A ladder of bounds on the lowest ¹A₁, ³A₁ and ³B₂ levels of LiH₅⁶⁺ (2 × 3 ladder, R = 1.5 bohr)

Two electrons move in the continuum around fixed nuclei: H(1), Li and H(2) are one row of a square grid of spacing R, and H(3), H(4) and H(5) lie beside them in that order, where R = 1.5. In atomic units Ĥ = h₁ + h₂ + 1/r₁₂, with h = −∇²/2 − 1/r_H(1) − 3/r_Li − 1/r_H(2) − 1/r_H(3) − 1/r_H(4) − 1/r_H(5). Energies omit the nuclear repulsion, 4·1/1.5 + 3·3/1.5 + 2·1/2.121 + 2·3/2.121 + 2·1/3 + 2·1/3.354 ≈ 13.701. The point group is C2v, with H(1) at (0, −1.50, −0.56), Li at (0, 0, −0.56), H(3) at (0, −1.50, 0.94) and H(4) at (0, 0, 0.94) and the others placed by symmetry. In each of the sectors ¹A₁ (totally symmetric), ³A₁ and ³B₂ (transforming like y), the levels are E₀ ≤ E₁ ≤ …, with each multiplet counted once. Enclose E₀.

Bounds are rounded outwards (lower ones and ρ down, upper ones up). Percentage gaps come from the printed numbers.

The simplest bound unites the centres. With the hydrogen-like g_A = −∇²/2 − 8/r_A, h = (1/8)g_H(1) + (3/8)g_Li + (1/8)g_H(2) + (1/8)g_H(3) + (1/8)g_H(4) + (1/8)g_H(5), so dropping the repulsion and filling each g's shells gives at least −64 for singlets (1s²) and −40 for triplets (1s 2s). The states of h below −1.5 are counted by the eigenvalues above 1 of its Birman–Schwinger kernel. Expanding that in 1710 Sturmians, with a bound on the rest, shows that eigenvalue number 29 is at most 0.989, so there are only 28: 12×a₁ + 7×b₂ + 6×b₁ + 3×a₂. Gaussian orbitals |i⟩ approximate those, and 2×b₁ + 4×a₁ + 2×b₂ + a₂ more allow for correlation. Bounds on their residuals prove h ≥ Σ eᵢ|i⟩⟨i| − 1.5(1 − P), where P projects on all 37. These are the main ones used below, with their radius about the centre of charge, their mean inverse distance from each kind of centre (which shows where they sit) and their e:

orbital | √⟨r²⟩ | ⟨1/r_H(1)⟩ | ⟨1/r_Li⟩ | ⟨1/r_H(3)⟩ | ⟨1/r_H(4)⟩ | e
1a₁ | 0.781 | 0.67 | 2.98 | 0.48 | 0.69 | −7.472
2a₁ | 1.29 | 0.55 | 0.89 | 0.69 | 1.27 | −4.558
1b₂ | 1.50 | 0.83 | 0.81 | 0.61 | 0.62 | −4.349
3a₁ | 1.75 | 0.84 | 0.81 | 0.50 | 0.62 | −3.718
2b₂ | 1.9 | 0.59 | 0.61 | 0.78 | 0.63 | −3.251
4a₁ | 1.8 | 0.55 | 0.76 | 0.47 | 0.70 | −3.023
5a₁ | 2.0 | 0.47 | 0.72 | 0.73 | 0.64 | −2.876
3b₂ | 2.3 | 0.60 | 0.62 | 0.47 | 0.50 | −2.504
4b₂ | 2.5 | 0.51 | 0.49 | 0.45 | 0.45 | −2.089

¹A₁ has 16·17/2 (a₁⊗a₁) + 9·10/2 (b₂⊗b₂) + 8·9/2 (b₁⊗b₁) + 4·5/2 (a₂⊗a₂) = 227 configurations. ³A₁ has 16·15/2 (a₁⊗a₁) + 9·8/2 (b₂⊗b₂) + 8·7/2 (b₁⊗b₁) + 4·3/2 (a₂⊗a₂) = 190 configurations. ³B₂ has 16·9 (a₁⊗b₂) + 8·4 (b₁⊗a₂) = 176 configurations. Without repulsion a configuration has its bare energy, the sum of its e. A state with an electron outside P is only known to lie above −7.472 − 1.5 = −8.972, a ceiling on every bound from these orbitals. Bazley's projection restores part of the repulsion: by Cauchy–Schwarz, 1/r₁₂ is at least the operator that is (Q r₁₂ Q)⁻¹ on a set Q of configurations and 0 elsewhere, so that replacement lowers every level.

Alone in Q, a configuration is lifted by 1/⟨r₁₂⟩, which is less than its true ⟨1/r₁₂⟩, while the others stay at their bare energies. The lowest few are:

sector | configuration | bare | ⟨r₁₂⟩ | bare + 1/⟨r₁₂⟩ | ⟨1/r₁₂⟩
¹A₁ | (1a₁)² | −7.472 − 7.472 = −14.944 | 0.7364 | −13.59 | 1.86
¹A₁ | 1a₁ 2a₁ | −7.472 − 4.558 = −12.030 | 1.523 | −11.37 | 0.886
¹A₁ | 1a₁ 3a₁ | −7.472 − 3.718 = −11.190 | 1.645 | −10.58 | 0.791
¹A₁ | 1a₁ 4a₁ | −7.472 − 3.023 = −10.495 | 1.724 | −9.91 | 0.777
³A₁ | 1a₁ 2a₁ | −7.472 − 4.558 = −12.030 | 1.622 | −11.41 | 0.708
³A₁ | 1a₁ 3a₁ | −7.472 − 3.718 = −11.190 | 1.689 | −10.60 | 0.679
³A₁ | 1a₁ 4a₁ | −7.472 − 3.023 = −10.495 | 1.775 | −9.93 | 0.681
³A₁ | 1a₁ 5a₁ | −7.472 − 2.876 = −10.348 | 2.147 | −9.88 | 0.567
³B₂ | 1a₁ 1b₂ | −7.472 − 4.349 = −11.821 | 1.586 | −11.19 | 0.734
³B₂ | 1a₁ 2b₂ | −7.472 − 3.251 = −10.723 | 2.003 | −10.22 | 0.582
³B₂ | 1a₁ 3b₂ | −7.472 − 2.504 = −9.976 | 2.231 | −9.53 | 0.567
³B₂ | 1a₁ 4b₂ | −7.472 − 2.089 = −9.561 | 2.418 | −9.15 | 0.484

With Q made of all configurations of the lowest orbitals (62 s in all), each sector's first two levels are bounded as follows:

orbitals | size of Q in ¹A₁ | E₀ ≥ | E₁ ≥ | size of Q in ³A₁ | E₀ ≥ | E₁ ≥ | size of Q in ³B₂ | E₀ ≥ | E₁ ≥
1 | 1 | −13.586 | −12.030 | 0 | −12.030 | −11.190 | 0 | −11.821 | −10.723
2 | 3 | −13.557 | −11.341 | 1 | −11.414 | −11.190 | 0 | −11.821 | −10.723
3 | 4 | −13.555 | −11.338 | 1 | −11.414 | −11.190 | 2 | −11.189 | −10.723
4 | 7 | −13.535 | −11.334 | 3 | −11.412 | −10.595 | 3 | −11.183 | −10.723
6 | 10 | −13.531 | −11.333 | 4 | −11.410 | −10.595 | 6 | −11.175 | −10.207
9 | 20 | −13.507 | −11.297 | 11 | −11.386 | −10.592 | 11 | −11.173 | −10.204
13 | 38 | −13.502 | −11.291 | 25 | −11.382 | −10.587 | 23 | −11.154 | −10.202
28 | 133 | −13.483 | −11.279 | 105 | −11.375 | −10.570 | 102 | −11.146 | −10.183
32 | 175 | −13.469 | −11.277 | 143 | −11.373 | −10.558 | 133 | −11.144 | −10.181
37 | 227 | −13.384 | −11.248 | 190 | −11.362 | −10.551 | 176 | −11.135 | −10.171

For a normalized ψ of K symmetrized correlated Gaussians, λ = ⟨Ĥ⟩ is an upper bound and r = (Ĥ − λ)ψ is the residual. If λ < ρ ≤ E₁, then (Ĥ − E₀)(Ĥ − ρ) ≥ 0, which gives Temple's E₀ ≥ λ − ‖r‖²/(ρ − λ). Even with half its kinetic energy, h is certified to stay above −14. So with T the electrons' kinetic energy and any s > 0, Ĥ + c ≥ (T + s)/2 for c = 28 + s/2. Dividing the product by Ĥ + c discounts the residual's short wavelengths, and gives the weighted bound E₀ ≥ λ − μ(ρ + c)/(ρ − λ) for a certified μ ≥ 2⟨r|(T + s)⁻¹|r⟩. Both norms are rounded up far enough to cover the rounding of λ.

¹A₁ has ρ = −11.248, s = 5 and c = 30.5:

K | λ | ‖r‖² | μ | Temple's bound | weighted bound | seconds
2 | −13.019 | 35.5 | 0.408 | −33.1 | −17.455 | 0.2
4 | −13.168 | 23.0 | 0.121 | −25.2 | −14.382 | 0.4
8 | −13.211 | 13.3 | 0.0332 | −19.99 | −13.537 | 0.7
16 | −13.2236 | 8.02 | 0.00905 | −17.29 | −13.3118 | 1.6
32 | −13.2273 | 3.24 | 0.00137 | −14.87 | −13.2407 | 4.1
64 | −13.22782 | 1.41 | 0.000204 | −13.941 | −13.22981 | 12
128 | −13.227896 | 0.671 | 1.86×10⁻⁵ | −13.567 | −13.228077 | 44

In the last row ρ − λ = 1.979896, so the weighted bound subtracts 1.86×10⁻⁵·19.252/1.979896 ≤ 0.000181.

³A₁ has ρ = −10.551, s = 5 and c = 30.5:

K | λ | ‖r‖² | μ | Temple's bound | weighted bound | seconds
2 | −11.107 | 25.4 | 0.374 | −56.8 | −24.526 | 0.2
4 | −11.242 | 17.9 | 0.130 | −37.2 | −14.996 | 0.3
8 | −11.296 | 12.5 | 0.0610 | −28.1 | −12.930 | 0.6
16 | −11.324 | 7.36 | 0.0210 | −20.85 | −11.866 | 1.6
32 | −11.333 | 3.04 | 0.00505 | −15.23 | −11.462 | 3.7
64 | −11.3353 | 1.81 | 0.000689 | −13.65 | −11.3529 | 12
128 | −11.33562 | 0.906 | 0.000108 | −12.50 | −11.33837 | 41

In the last row ρ − λ = 0.78462, so the weighted bound subtracts 0.000108·19.949/0.78462 ≤ 0.00275.

³B₂ has ρ = −10.171, s = 10 and c = 33:

K | λ | ‖r‖² | μ | Temple's bound | weighted bound | seconds
2 | −10.885 | 23.1 | 0.318 | −43.3 | −21.053 | 0.1
4 | −11.011 | 16.4 | 0.108 | −30.6 | −13.947 | 0.3
8 | −11.074 | 11.3 | 0.0506 | −23.6 | −12.354 | 0.6
16 | −11.099 | 7.68 | 0.0159 | −19.38 | −11.491 | 1.5
32 | −11.1078 | 3.78 | 0.00326 | −15.15 | −11.1873 | 4.0
64 | −11.1091 | 1.28 | 0.000548 | −12.48 | −11.1225 | 12
128 | −11.10937 | 0.735 | 7.84×10⁻⁵ | −11.893 | −11.11128 | 42

In the last row ρ − λ = 0.93837, so the weighted bound subtracts 7.84×10⁻⁵·22.829/0.93837 ≤ 0.00191.

Here are the lower bounds together. In brackets is each one's gap to the best upper bound, relative to the ionization energy (the ion's ground energy, from a separate trial function, less this level's upper bound: −7.462 + 13.227 = 5.765 for ¹A₁, −7.462 + 11.335 = 3.873 for ³A₁, −7.462 + 11.109 = 3.647 for ³B₂).

method | ¹A₁ | ³A₁ | ³B₂
united centres | −64 (881%) | −40 (740%) | −40 (792%)
bare | −14.944 (30%) | −12.030 (18%) | −11.821 (20%)
Bazley, one configuration | −13.586 (6.2%) | −11.414 (2.0%) | −11.191 (2.2%)
Bazley, 37 orbitals | −13.384 (2.7%) | −11.362 (0.68%) | −11.135 (0.70%)
Temple | −13.567 (5.9%) | −12.50 (30%) | −11.893 (21%)
weighted | −13.228077 (0.0031%) | −11.33837 (0.071%) | −11.11128 (0.052%)
E₀ ∈ | [−13.228077, −13.227896] | [−11.33837, −11.33562] | [−11.11128, −11.10937]

³A₁ − ¹A₁ is in [1.889526, 1.892457], and the first row whose bound on ³A₁ proves that order is "bare". ³B₂ − ¹A₁ is in [2.116616, 2.118707], and the first row whose bound on ³B₂ proves that order is "bare". Adding at least 13.700 for the centres puts ¹A₁ above 0.471, at least 7.693 above separated ground-state Li⁺ + H⁺ + H⁺ + H⁺ + H⁺ + H⁺ (at most −(3 − 5/16)² ≤ −7.222, by a screened 1s² trial function). Adding at least 13.700 for the centres puts ³A₁ above 2.361, at least 7.361 above separated ground-state Li²⁺ + H + H⁺ + H⁺ + H⁺ + H⁺ (−9/2 − 1/2 = −5). The lowest triplet is ³A₁, as the same methods give ³B₂ ≥ −11.11128, ³B₁ ≥ −10.406 and ³A₂ ≥ −9.601. The last trial functions have these means, which are not bounds (Σ runs over the electrons, and equivalent centres are averaged):

state | kinetic energy | r₁₂ | 1/r₁₂ | Σ1/r_H(1) | Σ1/r_Li | Σ1/r_H(3) | Σ1/r_H(4)
¹A₁ | 7.150 | 0.882 | 1.537 | 1.341 | 5.294 | 0.970 | 1.409
³A₁ | 6.028 | 1.74 | 0.652 | 1.201 | 3.771 | 1.192 | 1.916
³B₂ | 5.699 | 1.73 | 0.664 | 1.467 | 3.661 | 1.127 | 1.303